He₂³⁺ at a bond length of 6, lowest πu state: a short moment bootstrap, with its complete proof

An electron moves around two fixed nuclei on the z axis: A, of charge 2, at z = −3, and B, of charge 2, at z = 3. Its distances are a from A and b from B. E is the lowest level with angular momentum 1 about the z axis. In atomic units, without the constant Coulomb energy between A and B,
  H = −∇²/2 + V, with V = −2/a − 2/b.
A large variational calculation gives a computed E, which guides the searches but is not used in the proofs. The task is to bound E from both sides without a basis set, by a proof that can be checked by hand.

The configurations are |a − b| ≤ 6 ≤ a + b. Let c = (a² + b² − 36)/(2ab), the cosine of the angle between the directions to A and B. The lowest state is unique and has no nodes beyond those that its symmetry forces, so it is χ times a function of a and b that is symmetric in a and b, where χ = x + iy. As ∇²χ = 0, ∇²(χf) = χΔf, where Δf = ∇²f + 2∇χ·∇f/χ. Then
  |∇a|² = 1, |∇b|² = 1, ∇a·∇b = c, Δa = 4/a, Δb = 4/b.

Let ψ be the lowest state, ⟨X⟩ the mean of X with weight |ψ|², and g = ∇ ln(ψ/χ). For any function f, ⟨f(H − E)⟩ = 0, which after integrating by parts reads
  ⟨f|g|²/2 + f(V − E) − Δf/4⟩ = 0.
For any vector field Y, integrating by parts gives
  ⟨Y·g + div Y/2⟩ = 0,
where div includes the weight |χ|², so that div(h∇v) = ∇h·∇v + hΔv. Here Y and ∇f must stay bounded near the charges, have no jumps, and grow at most like a power, so that no boundary term is left. The bootstrap keeps a few of these identities, forgets that they come from a wave function, and allows any probability distribution of the configuration and of g that satisfies them. The bound is the lowest energy of any allowed distribution. An identity that this distribution already satisfies can't improve it alone. One that it violates may not either, if other distributions tie with it. To prove a bound, add the identities with multipliers, so that f and Y become sums. Completing the square in g gives
  ⟨f(V − E) − Δf/4 + div Y/2 − |Y|²/(2f)⟩ ≤ 0, provided that f ≥ 0.
So if the function in these brackets is nowhere negative with E₀ in place of E, then (E − E₀)⟨f⟩ ≥ 0, and E ≥ E₀. “Proved” means that this was verified rigorously for all configurations by Bernstein subdivision. Proved bounds are rounded outwards, the window comes from the printed bounds, and its percentage is rounded up. Limits are for ε → 0⁺, and a vanishing probability can still add to a mean that is large there. The distributions are rounded, so they meet even the kept identities only to within about 3% of their terms.

Each round scans a list of 8 simple identities for single additions, taking each f with its matching Y. It also looks for groups, by adding all the identities up to some degree and, if they gain, dropping the least useful in turn. It sets aside additions that gain too little, are numerically doubtful, or would make more than 8 identities in all. Of the rest it keeps the one with the largest estimate of ln(old gap/new gap)/(n + 1), even if another has a better bound. Here n is the number of identities added, and the gap is to the computed E. Any other additions shown are picked afterwards, and only if their bounds are worse and don't nearly tie. The tests on the distributions also come afterwards, and play no part in the choice.

Start with (1) and (2):
  (1) f = 1: ⟨|g|²⟩/2 − 2⟨1/a⟩ − 2⟨1/b⟩ − E = 0.
  (2) Y = ∇a + ∇b: ⟨∇a·g⟩ + ⟨∇b·g⟩ + 2⟨1/a⟩ + 2⟨1/b⟩ = 0.
With f = 1 and Y = ∇a + ∇b, E ≥ −2 is proved.
The allowed distribution with the lowest energy is about this one (computed), which no wave function has:
  probability 1 at a = 8, b = 2 (on the axis, on the side of B), with g = −∇a − ∇b
  probability 1.4ε at a = 6 + ε, b = ε (at B), with g = −∇a − ∇b

Round 1. Some of the candidate identities, tested on this distribution with E = −2:
  (3) f = a + b: ⟨(a + b)|g|²⟩/2 − ⟨1/a⟩ − ⟨1/b⟩ − 4 − 2⟨a/b⟩ − 2⟨b/a⟩ − E⟨a + b⟩ = 0.
    Here the left side is 20.0 − 0.1 − 1.9 − 4.0 − 24.8 − 0.5 + 20.0 ≈ 8.7.
  (4) Y = a∇a + b∇b: ⟨a∇a·g⟩ + ⟨b∇b·g⟩ + 5 = 0.
    Here the left side is −16.0 − 4.0 + 5.0 ≈ −15.0.
  (5) f = ab: ⟨ab|g|²⟩/2 − ⟨a/b⟩ − ⟨b/a⟩ − 2⟨a⟩ − 2⟨b⟩ − ⟨c⟩/2 − E⟨ab⟩ = 0.
    Here the left side is 32.0 − 12.4 − 0.3 − 16.0 − 4.0 − 0.5 + 32.0 ≈ 30.8.
  (6) Y = ab∇a + ab∇b: ⟨ab∇a·g⟩ + ⟨ab∇b·g⟩ + ⟨a(5 + c)⟩/2 + ⟨b(5 + c)⟩/2 = 0.
    Here the left side is −32.0 − 32.0 + 24.0 + 6.0 ≈ −34.0.
  (7) Y = a∇b + b∇a: ⟨b∇a·g⟩ + ⟨a∇b·g⟩ + 2⟨a/b⟩ + 2⟨b/a⟩ + ⟨c⟩ = 0.
    Here the left side is −4.0 − 16.0 + 24.8 + 0.5 + 1.0 ≈ 6.3.
Adding identities to those kept so far would give (computed):
  (5) and (6): no gain (meaning under about 1% of what is left to gain)
  (3), (4) and (7): E ≥ −0.89
Keep (3), (4) and (7). Leaving one of them out would give, for example (computed):
  (3) and (4) alone: E ≥ −1.10
With none left out, the optimum is near f = 1 + 0.098a + 0.098b and Y = (0.573 − 0.0894a + 0.22b)∇a + (0.573 + 0.22a − 0.0894b)∇b.
One more round was tried, but did not end in a better proved bound. The best bound proved along the way, by Bernstein subdivision, is E ≥ −0.893, with f = 1 + 0.083a + 0.083b and Y = (0.58 − 0.09a + 0.2b)∇a + (0.58 + 0.2a − 0.09b)∇b.

No short proof is found for E₀ = −0.897, so settle for E₀ = −0.9. Try larger and larger scales for the multipliers, rounding them to whole numbers one at a time and optimizing the rest again. The shortest proof found has f = 100 + 10a + 10b and Y = (59 − 9a + 22b)∇a + (59 + 22a − 9b)∇b. Then
  Δf = 40/a + 40/b
  div Y = 236/a + 236/b − 90 + 88a/b + 88b/a + 44c
  |Y|² = (59 − 9a + 22b)² + (59 + 22a − 9b)² + 2c(59 + 22a − 9b)(59 − 9a + 22b)
  U = f(V − E₀) − Δf/4 + div Y/2 = −92/a − 92/b + 5 + 24a/b + 24b/a + 9a + 9b + 22c
No term of f is negative, so it remains to show that 2fU ≥ |Y|². Multiply by D = ab, which is positive:
  2DU = −792 − 184a − 184b + 70a² + 10ab + 70b² + 18a²b + 18ab²
  D|Y|² = −125316 − 27612a − 27612b + 10609a² − 13378ab + 10609b² + 767a³ + 2301a²b + 2301ab² + 767b³ − 198a⁴ + 1130a³b − 1188a²b² + 1130ab³ − 198b⁴
  N = D(2fU − |Y|²) = 46116 + 1292a + 1292b − 5449a² + 10698ab − 5449b² − 67a³ + 299a²b + 299ab² − 67b³ + 198a⁴ − 950a³b + 1548a²b² − 950ab³ + 198b⁴
Using the symmetry, put a = 3 + 3v + w and b = 3 − 3v + w, with 0 ≤ v ≤ 1 and w ≥ 0. Then
  N = 68160 + 18664w − 279684v² + 6352w² − 47880v²w + 992w³ + 311364v⁴ − 6480v²w² + 44w⁴
Rounding each coefficient down gives N ≥ 2Q, where
  Q = 34000 + 9000w − 140000v² + 3150w² − 24000v²w + 495w³ + 155000v⁴ − 3250v²w² + 22w⁴
    Its terms come closest to cancelling near v² = 0.55, w = 1.1, so try simple squares, including some that are small there, and choose among them by linear programming:
    = 1250(5 + w − 11v²)² + 450(w + v²)(w − 2v²)² + 1750(1 − v²)(1 − w)² + 150(1 − v²)(5 + w² + 12v⁴) + 250 + 45w³ + 1950v⁴ + 22w⁴
In the final forms, every term is a product of squares and of factors that are nonnegative in the allowed ranges, so N ≥ 0 everywhere, and E ≥ −0.9.

For an upper bound, try ψ = χP exp(−S), with S = α(a + b) and P a polynomial. With the parameters optimized (computed), a constant polynomial gives −0.7984.
For one more term in it, eight candidates are tried. The best, and a few of those that do clearly worse, would give:
  ab: −0.8042
  a + b: −0.7985
  (a + b)²: −0.7985
  (a − b)²: −0.8491
  a⁴ + b⁴: −0.8475
Keep (a − b)².
The other seven are tried for the next term, and are listed in the same way:
  a² + b²: −0.8492
  (a + b)²: −0.8492
  (a − b)⁴: −0.8530
  a + b: −0.8491
  ab: −0.8492
Keep (a − b)⁴.

Take S = 4(a + b)/7 and P = 513 + 30(a − b)² + (a − b)⁴. By the variational principle E ≤ ⟨WP² + |∇P|²/2⟩/⟨P²⟩, where ⟨X⟩ is now the mean of X with weight |χ|² exp(−2S). Here
  W = V + ΔS/2 − |∇S|²/2 = −6/(7a) − 6/(7b) − 16(1 + c)/49
  P² = 263169 + 30780a² − 61560ab + 30780b² + 1926a⁴ − 7704a³b + 11556a²b² − 7704ab³ + 1926b⁴ + 60a⁶ − 360a⁵b + 900a⁴b² − 1200a³b³ + 900a²b⁴ − 360ab⁵ + 60b⁶ + a⁸ − 8a⁷b + 28a⁶b² − 56a⁵b³ + 70a⁴b⁴ − 56a³b⁵ + 28a²b⁶ − 8ab⁷ + b⁸
  |∇P|²/2 = 8(15 + a² − 2ab + b²)²(6 + a − b)(6 − a + b)(a − b)²/(ab)
Put a = 3(λ + μ) and b = 3(λ − μ). The volume element times |χ|² is proportional to (1 − μ²)(λ² − 1)(λ² − μ²), with μ from −1 to 1 and λ from 1 to ∞. Every integrand is then a polynomial times exp(−kλ), and the integrals Aₙ of λⁿ exp(−kλ) obey Aₙ = A₀ + nAₙ₋₁/k.
With the exact means, ⟨P²⟩ ≈ 748720 and ⟨WP² + |∇P|²/2⟩ ≈ −638550, which proves E ≤ −0.8528.

Together, −0.9 ≤ E ≤ −0.8528, a window of 0.0472. The continuum for this symmetry starts at 0, so the state is bound, and the window is at most 5.6% of its binding energy.